24 free fermions in a polyomino of 14 squares

· A B C D ·
· E F G H ·
I J K L M N

A to N are unit squares. Spinless fermions fill the lowest 24 levels λₙ of the continuum −∇² in their union, which has hard walls. Bound each level and the total energy. Which level is sin πx sin πy?

Bounds are rounded outwards (lower ones down, upper ones up). Gaps and percentages come from the printed bounds.

With area 14, the Li–Yau bound on the sum is 2π×24²/14 ≥ 258.5. Cutting the region into rectangles, and freeing each side that isn't entirely wall, lowers every level. A rectangle's levels are π² times the sum of (half-waves/length)² along x and y:

piece | size | hard on | levels/π²
ABCDEFGH | 4×2 | left, right, top | (1/4)² + (1/4)² = 1/8; (1/2)² + (1/4)² = 5/16; (1/4)² + (3/4)² = 5/8; (3/4)² + (1/4)² = 5/8; (1/2)² + (3/4)² = 13/16; 1 + (1/4)² = 17/16; (3/4)² + (3/4)² = 9/8; 1 + (3/4)² = 25/16; (1/4)² + (5/4)² = 13/8; (5/4)² + (1/4)² = 13/8; (1/2)² + (5/4)² = 29/16; (3/4)² + (5/4)² = 17/8; (5/4)² + (3/4)² = 17/8; (3/2)² + (1/4)² = 37/16; too high: 1 + (5/4)² = 41/16
IJKLMN | 6×1 | left, right, bottom | (1/6)² + (1/2)² = 5/18; (1/3)² + (1/2)² = 13/36; (1/2)² + (1/2)² = 1/2; (2/3)² + (1/2)² = 25/36; (5/6)² + (1/2)² = 17/18; 1 + (1/2)² = 5/4; (7/6)² + (1/2)² = 29/18; (4/3)² + (1/2)² = 73/36; (1/6)² + (3/2)² = 41/18; (1/3)² + (3/2)² = 85/36; too high: (1/2)² + (3/2)² = 5/2

Hard partitions raise every level:

piece | size | levels/π²
ABCDEFGHJKLM | 4×3 | (1/4)² + (1/3)² = 25/144; (1/2)² + (1/3)² = 13/36; (1/4)² + (2/3)² = 73/144; (3/4)² + (1/3)² = 97/144; (1/2)² + (2/3)² = 25/36; (3/4)² + (2/3)² = 145/144; (1/4)² + 1 = 17/16; 1 + (1/3)² = 10/9; (1/2)² + 1 = 5/4; 1 + (2/3)² = 13/9; (3/4)² + 1 = 25/16; (5/4)² + (1/3)² = 241/144; (1/4)² + (4/3)² = 265/144; 1 + 1 = 2; (5/4)² + (2/3)² = 289/144; (1/2)² + (4/3)² = 73/36; (3/4)² + (4/3)² = 337/144; (3/2)² + (1/3)² = 85/36; (5/4)² + 1 = 41/16; (3/2)² + (2/3)² = 97/36; 1 + (4/3)² = 25/9; (1/4)² + (5/3)² = 409/144; too high: (1/2)² + (5/3)² = 109/36
I, N | 1×1 | 1 + 1 = 2; too high: 1 + 2² = 5

Crouzeix–Raviart levels μₙ on triangles of diameter at most h give 1/λₙ ≤ 1/μₙ + (0.1893h)² (Liu). This proves λ₂₈ ≥ 31.1, which lets the Lehmann–Goerisch method turn 27 piecewise polynomial Ritz functions into lower bounds. Level by level, there are four lower bounds and two upper ones:

n | ≥ cut | ≥ enclosing 6×3 box | ≥ Liu | ≥ Lehmann | ≤ Ritz | ≤ partitioned
1 | 1.23 | 1.37 | 1.69 | 1.69560 | 1.69561 | 1.72
2 | 2.74 | 2.19 | 3.47 | 3.48289 | 3.48291 | 3.57
3 | 3.08 | 3.56 | 4.93 | 4.94447 | 4.94448 | 5.01
4 | 3.56 | 4.66 | 6.38 | 6.41578 | 6.41579 | 6.65
5 | 4.93 | 5.48 | 6.58 | 6.60579 | 6.60580 | 6.86
6 | 6.16 | 5.48 | 9.18 | 9.22645 | 9.22646 | 9.94
7 | 6.16 | 6.85 | 10.07 | 10.14796 | 10.14798 | 10.49
8 | 6.85 | 7.95 | 10.39 | 10.44875 | 10.44876 | 10.97
9 | 8.01 | 8.77 | 11.80 | 11.86754 | 11.86755 | 12.34
10 | 9.32 | 10.14 | 12.92 | 12.99207 | 12.99209 | 14.26
11 | 10.48 | 10.96 | 12.94 | 13.03059 | 13.03061 | 15.43
12 | 11.10 | 10.96 | 15.60 | 15.69784 | 15.69786 | 16.52
13 | 12.33 | 11.24 | 15.65 | 15.75163 | 15.75166 | 18.17
14 | 15.42 | 12.33 | 16.79 | 16.91334 | 16.91336 | 19.74
15 | 15.90 | 14.25 | 18.00 | 18.16372 | 18.16374 | 19.74
16 | 16.03 | 14.25 | 19.56 | 19.72361 | 19.72367 | 19.74
17 | 16.03 | 14.53 | 19.60 | 19.73920 | 19.73921 | 19.81
18 | 17.88 | 16.72 | 19.80 | 19.97766 | 19.97770 | 20.02
19 | 20.01 | 17.82 | 22.51 | 22.77066 | 22.77077 | 23.10
20 | 20.97 | 17.82 | 22.68 | 22.88413 | 22.88428 | 23.31
21 | 20.97 | 18.64 | 24.28 | 24.49207 | 24.49241 | 25.30
22 | 22.48 | 18.64 | 24.98 | 25.24410 | 25.24441 | 26.60
23 | 22.82 | 19.73 | 26.74 | 27.02263 | 27.02344 | 27.42
24 | 23.30 | 20.01 | 27.61 | 27.99492 | 27.99529 | 28.04

Below, bracketing sums the cut and partitioned columns, and the finer Liu row and the last row sum theirs. The other rows are separate runs. Rows with a polynomial degree use Lehmann–Goerisch and Ritz, on meshes that are plain or graded towards the re-entrant corners. Liu's totals are compared with the last upper bound.

method | size | total ≥ | total ≤ | gap/upper | time
bracketing | 2 and 3 pieces | 297 | 385 | 23% | –
Liu, h = 0.35 | 636 edges | 326.2 | – | 11% | 70 ms
Liu, h = 0.088 | 10608 edges | 364.1 | – | 0.85% | 2.1 s
degree 2 | 189 functions | no bound, as Ritz value 27 is 32.56 | 380.5 | – | 20 ms
degree 3 | 451 functions | 361.8 | 368.0 | 1.7% | 60 ms
degree 3, graded | 655 functions | 363.2 | 367.8 | 1.3% | 90 ms
degree 5, graded | 2471 functions | 367.2334 | 367.2359 | 0.00068% | 0.3 s

The function sin πx sin πy vanishes on every grid line, so 2π² = 19.739… is an exact level. Only the enclosure of λ₁₇ contains it, so it is that level, and simple. It has 14 nodal domains, where Courant's theorem allows 17.